Band bottom of a base-centred orthorhombic array of quantum dots with space group Cmcm

A particle in the infinite continuum has H = −∇²/(4π²) + V. The cell is spanned by perpendicular vectors of lengths 1, 0.8 and 1.25, with the extra translation (1/2, 1/2, 0). With centres in fractional coordinates, V = −3 in cubes of side 0.4 (parallel to the axes) centred at (0, 1/8, 3/4) and (0, 7/8, 1/4); and V = 0 elsewhere. Bound its least energy E₀.

Bounds are rounded outwards (lower ones down, upper ones up), and each term in a sum's upper bound is rounded up. Percentage widths come from the printed numbers.

The cubes fill f = 4×0.4³ ≈ 0.2560 of the cell. So ⟨V⟩ ≈ −0.7680, its variance is σ² ≈ 1.7142, and −3 ≤ E₀ ≤ −0.768. Wave vectors are listed in the reciprocal basis, so exp(2πi G·r) is periodic for integers G = (h, j, l) with h + j even, and |G|² = h² + 1.5625j² + 0.64l². The ground state is periodic, and every wave but the constant has kinetic energy t = |G|² ≥ 0.64. Temple's bound fails, since 0.64 − 3 doesn't exceed ⟨V⟩. Capping all those t at 0.64 lowers H to 0.64 + V minus 0.64 times the projector on the constant. So E is a lower bound if 0.64 + V − E is positive, with harmonic mean at least 0.64. At E = −2.553 that mean is 1/(0.256/0.193 + 0.744/3.193) ≈ 0.6413.

The Fourier coefficients are V(G) = V f F S, where F is the product of sin x/x at x = π × side × each Cartesian component of G, and S is the mean of exp(−2πi G·r) over the centres. Let w sum |V(G)|² over a set of equivalent G, so that by Parseval the w total σ². Among the first shells, it vanishes for (0, 0, 1), (2, 0, 1) and (0, 0, 3). Off the constant, H ≥ t − 3, so by the Schur complement any E below −2.36 with Σ w/(t − 3 − E) ≤ ⟨V⟩ − E is a lower bound. Try E = −2.361, with F and w calculated from unrounded values:

G | count | t | F | S | w | w/(t − 0.639) ≤
(0, 0, 2) | 2 | 2.56 | 0.450 | −1 | 0.2389 | 0.1244
(1, 1, 0) | 4 | 2.5625 | 0.482 | 0.707 | 0.2738 | 0.1424
(1, 1, 1) | 8 | 3.2025 | 0.405 | 0.707 | 0.38633 | 0.1508
(2, 0, 0) | 2 | 4 | 0.234 | 1 | 0.0645 | 0.0192
(1, 1, 2) | 8 | 5.1225 | 0.217 | −0.707 | 0.1109 | 0.0248

The remaining 0.640, or 37% of σ², has t ≥ 6.25 and adds at most 0.1141. The total, 0.5757, is under ⟨V⟩ − E ≥ 1.5929, so E₀ ≥ −2.361, which beats −2.553.

Now keep all waves below t = Λ, and write [g] for a function's matrix in them. Schur's bound subtracts ([V²] − [V]²)/(Λ − 3 − E) from [V]. Capping the kinetic energy at Λ replaces [V] by [1/(Λ + V − E)]⁻¹ − Λ + E, since a positive g is at least [1/g]⁻¹. Either way, E is a lower bound if t plus that matrix has no eigenvalue below E.

waves | Λ | Ritz (upper) | Schur | capped | width/(⟨V⟩ − E₀) | time
1 | 0.640 | −0.76 | −3.10 | −2.56 | 355% | 4 ms
17 | 4 | −1.13 | −1.66 | −1.46 | 65% | 5 ms
43 | 8.32 | −1.250 | −1.355 | −1.336 | 17% | 8 ms
157 | 17.6 | −1.267 | −1.298 | −1.295 | 5.5% | 38 ms
399 | 33.3 | −1.272 | −1.285 | −1.284 | 2.4% | 0.3 s
979 | 61.6 | −1.2755 | −1.2798 | −1.2797 | 0.83% | 2.4 s

So −1.2797 ≤ E₀ ≤ −1.2755. The table's percentages take ⟨V⟩ − E₀ as 0.5075. From 157 waves on, the width falls about as Λ^−1.5. The Ritz state has kinetic energy 0.57, and 61% of its weight in the cubes, which fill 26%.

Second-order perturbation theory has Σw/t ≈ 0.0933 + 0.1068 + 0.1206 + 0.0161 + 0.0216, plus at most 0.1024. Its energy, in [−1.229, −1.126], is provably too high.

At other strengths:

V scaled by | ⟨V⟩ | capped, one wave | E₀ from 399 waves
−1 | 0.768 | 0.140 | [0.4962, 0.5031]
0.25 | −0.192 | −0.410 | [−0.2189, −0.2182]
1 | −0.768 | −2.553 | [−1.284, −1.272]
4 | −3.072 | −11.531 | [−9.006, −8.926]